Bounds on the spin states of an octahedral d⁷ complex

The cluster has seven orbitals and 11 electrons, with model parameters in eV:
- ion A: orbitals xz, yz, xy, z² and x²−y² at ε = −21.8, with z² and x²−y² raised by 0.5; U = 5, J = 0.8
- ligand L: orbitals z² and x²−y² at ε = 0; no interaction
Each atom has Σ εᵢnᵢ + U Σ nᵢ↑nᵢ↓, plus Kanamori's (U − 5J/2)nᵢnⱼ − 2J Sᵢ·Sⱼ + J(c†ᵢ↑c†ᵢ↓cⱼ↓cⱼ↑ + h.c.) for each pair of its orbitals. The hopping −t Σσ (c†ᵢσ cⱼσ + h.c.) has t = 1.36 for A(z²)–L(z²) and A(x²−y²)–L(x²−y²). Ligand orbitals are named after the d orbitals whose symmetry they share.

E(S) is this finite model's lowest energy with total spin S, measured from −85.8 eV, the rounded minimum without hopping. Which spin is lowest, and how much of the Hilbert space does a proof need?

Bounds are rounded outwards (lower ones down, upper ones up, after a tiny safety margin that can shift even round values). Unless stated otherwise, differences and percentages come from the printed numbers, and those marked ≤ are rounded up.

Write n(s) for an atom with n electrons and spin s. The atomic multiplets used below are
- A: 7(3/2) at −85.8; 7(1/2) at −83.7, −82.9 and −79.9; 8(1) at −83.8 and −83.3; 8(0) at −82.2, −81.856, −81.2 and −77.544; 9(1/2) at −78.7 and −78.2; 10(0) at −71
- L: 0 for any filling

Sort the states of spin S into classes by the multiplet on each atom. If a state's parts have lengths xₖ, then ⟨H⟩ ≥ Σ fₖxₖ² − 2Σ τₖₗxₖxₗ, where fₖ is class k's atomic energy and τₖₗ, for l < k, is the norm of the hopping between two classes. So this comparison matrix's lowest eigenvalue bounds E(S) from below. H also conserves the parity of the electron count in each of {A(z²), L(z²)}, {A(x²−y²), L(x²−y²)}, A(xz), A(yz) and A(xy), so each parity sector can have its own matrix, and E(S) is at least the least of their bounds. Numerically a lowest state lies in (even, odd, even, even, even) for S = 1/2 and (odd, odd, even, odd, even) for S = 3/2. There the matrix has 11 classes for S = 1/2 and three classes for S = 3/2.

class | A L | f | τ to earlier rows, S = 1/2 | τ to earlier rows, S = 3/2 | x² at the bound, S = 3/2 | true weight
1 | 7(3/2) 4(0) | 0 | no such state | – | 0.728 | 0.728
2 | 8(1) 3(1/2) | 2 | – | no such state | – | –
3 | 7(1/2) 4(0) | 2.1 | 1.53 to 2 | no such state | – | –
4 | 8(1) 3(1/2) | 2.5 | no such state | 1.92 to 1 | 0.259 | 0.259
5 | 7(1/2) 4(0) | 2.9 | – | no such state | – | –
6 | 8(0) 3(1/2) | 3.6 | 1.25 to 3 | no such state | – | –
7 | 8(0) 3(1/2) | 3.944 | 1.03 to 3 | no such state | – | –
8 | 8(0) 3(1/2) | 4.6 | 1.36 to 5 | no such state | – | –
9 | 7(1/2) 4(0) | 5.9 | 0.662 to 2, 0.540 to 6, 0.352 to 7 | no such state | – | –
10 | 9(1/2) 2(0) | 7.1 | 2.04 to 2, 1.36 to 6, 0.992 to 7 | no such state | – | –
11 | 9(1/2) 2(1) | 7.1 | 0.680 to 2, 1.67 to 6, 0.992 to 7 | no such state | – | –
12 | 9(1/2) 2(1) | 7.6 | no such state | 1.92 to 4 | 0.013 | 0.013
13 | 8(0) 3(1/2) | 8.256 | 0.0214 to 3, 1.26 to 9, 0.636 to 10, 0.636 to 11 | no such state | – | –
14 | 10(0) 1(1/2) | 14.8 | 1.67 to 10, 1.67 to 11 | no such state | – | –

With their entries unrounded, the matrices' lowest eigenvalues are at least −0.6451 and −1.1473. Next, keep all states below a cut in f. Alone they give an upper bound. Keeping their coupling to the rest, whose own block is replaced by floors from its comparison matrix, gives a lower bound. For S = 3/2 the cuts keep 9, 24, 30 and 35 of 35 states. The last row is a verified diagonalization, and the others took 0.2 s in all.

method | E(1/2) | E(3/2)
classes by charge alone | ≥ −0.853 | ≥ −1.296
classes by multiplet | ≥ −0.646 | ≥ −1.148
classes by multiplet and parity | ≥ −0.646 | ≥ −1.148
cut at 1 eV | ≥ −0.646 | [−1.148, 0.001]
cut at 3 eV | [−0.646, 0.521] | [−1.148, −1.043]
cut at 6 eV | [−0.463, 0.087] | [−1.148, −1.043]
cut at 10 eV | [−0.418, −0.393] | [−1.148, −1.147]
all states | [−0.4180, −0.4179] | [−1.1473, −1.1472]

For S = 3/2 the multiplet bound in the sector shown is tight to 10⁻⁶ eV before rounding. The ground state is a quartet, and the doublet is 729.2 to 729.4 meV higher. Given its upper bound, the rows down to classes by charge alone already exclude the other spin shown.

With every hopping scaled, the bound by multiplet and parity and a numerical eigenvector give these brackets.

factor | E(1/2) | E(3/2) | width/|E(3/2)|
0.25 | [1.5835, 1.5903] | [−0.09031, −0.09030] | ≤0.02%
0.5 | [0.962, 1.008] | [−0.33961, −0.33960] | ≤0.01%
1.5 | [−2.537, −2.050] | [−2.17614, −2.17613] | ≤0.01%
2 | [−4.574, −3.801] | [−3.31672, −3.31671] | ≤0.01%